Four electrons on a sphere

Four electrons move on a continuous sphere of radius R = 1.5 bohr. In units of R and ħ²/mR², and with angular momenta l, H = Σ½lᵢ² + ΣV over six pairs, with V = 1.5/r along the chord r. E is the lowest level of symmetry ³Sᵉ.

Bounds are rounded outwards (lower ones down, upper ones up). Gaps come from the printed numbers.

Shells l = 0, 1, 2, 3, … have energies 0, 1, 3, 6, … This symmetry first occurs in the configuration sp²d, and has 1, 1, 3, 4, 1, 2, 1, … multiplets at kinetic energies 5, 8, 10, 13, 14, 15, 16, … So r ≤ 2 gives E ≥ 5 + 6 × 0.75 = 9.5.

In Legendre polynomials 1/r = ΣPₖ and r = 4/3 − (4/5)P₁ − (4/21)P₂ − (4/45)P₃ − … By exchange symmetry and angular momentum J, that state and the first of some other symmetries have these numbers of pairs.
pair | J | ⟨1/r⟩ = ⟨P₀⟩ + ⟨P₁⟩ + … | ⟨r⟩ | ³Sᵉ | ⁵Pᵉ | ⁵Dᵉ | ⁵Fᵉ
sp, antisymmetric | 1 | 1 − 1/3 = 2/3 | 8/5 | 3/2 | 2 | 2 | 2
sp, symmetric | 1 | 1 + 1/3 = 4/3 | 16/15 | 1/2 | 0 | 0 | 0
sd, antisymmetric | 2 | 1 + 0 − 1/5 = 4/5 | 48/35 | 1 | 1 | 1 | 1
p², antisymmetric | 1 | 1 + 0 − 1/5 = 4/5 | 48/35 | 0 | 1 | 1 | 1
p², symmetric | 2 | 1 + 0 + 1/25 = 26/25 | 232/175 | 1 | 0 | 0 | 0
pd, antisymmetric | 1 | 1 − 1/15 + 1/5 − 9/35 = 92/105 | 48/35 | 3/2 | 1/2 | 9/10 | 0
pd, antisymmetric | 2 | 1 + 1/5 − 1/5 − 3/35 = 32/35 | 128/105 | 0 | 3/2 | 1/6 | 2/3
pd, antisymmetric | 3 | 1 − 2/5 + 2/35 − 3/245 = 158/245 | 1208/735 | 0 | 0 | 14/15 | 4/3
pd, symmetric | 1 | 1 + 1/15 + 1/5 + 9/35 = 32/21 | 128/105 | 1/2 | 0 | 0 | 0
For ³Sᵉ, first order is 5 + 1.5 × (1.0000 + 0.6667 + 0.8000 + 1.0400 + 1.3143 + 0.7619), so E ≤ 13.375. Bazley's V ≥ Π(ΠV⁻¹Π)⁻¹Π, with Π projecting on this configuration, puts 1/⟨r⟩ for ⟨1/r⟩, giving 5 + 1.5 × (0.9375 + 0.4688 + 0.7292 + 0.7543 + 1.0938 + 0.4102) ≈ 11.591, but the untouched levels start at 8, so only that much is proved.

Projecting V + c on all products under a kinetic cut leaves the others above cut − 6c. For example 1/(V + 2) ≈ 0.308 − 0.0865P₁ − 0.0497P₂ − 0.0321P₃ − … Against Rayleigh–Ritz there, relative to the Coulomb shift 7.78:
cut | multiplets | c | lower | upper | gap | time
10 | 2 | 0 | 10.000 | 13.154 | 41% | 60 ms
13 | 5 | 0 | 12.405 | 12.857 | 5.8% | 0.11 s
19 | 18 | 1 | 12.591 | 12.796 | 2.6% | 0.35 s
25 | 37 | 2 | 12.632 | 12.777 | 1.9% | 4.9 s (with set-up for all rows)
At the last cut c = 0 would give 12.585. Altogether 12.632 ≤ E ≤ 12.777. In the trial state's main configurations, the projected (and trial) state has weight 0.930 (0.904) in sp²d, 0.039 (0.047) in p²d², 0.027 (0.042) in spdf, 0.001 (0.002) in spfg and 0.001 (0.001) in sdf², and its pairs average P₁ ≈ −0.126 (−0.132), P₂ ≈ 0.017 (0.010) and P₃ ≈ −0.049 (−0.051).

The same method encloses those other symmetries' lowest levels.
symmetry | first in | first order | lowest level | against E
⁵Pᵉ | sp²d | 5 + 1.5 × (1.3333 + 0.8000 + 0.8000 + 0.4381 + 1.3714) ≈ 12.114 | [11.935, 11.950] | 0.682 to 0.842 below
⁵Dᵉ | sp²d | 5 + 1.5 × (1.3333 + 0.8000 + 0.8000 + 0.7886 + 0.1524 + 0.6019) ≈ 11.714 | [11.607, 11.619] | 1.013 to 1.170 below
⁵Fᵉ | sp²d | 5 + 1.5 × (1.3333 + 0.8000 + 0.8000 + 0.6095 + 0.8599) ≈ 11.604 | [11.4971, 11.5056] | 1.1264 to 1.2799 below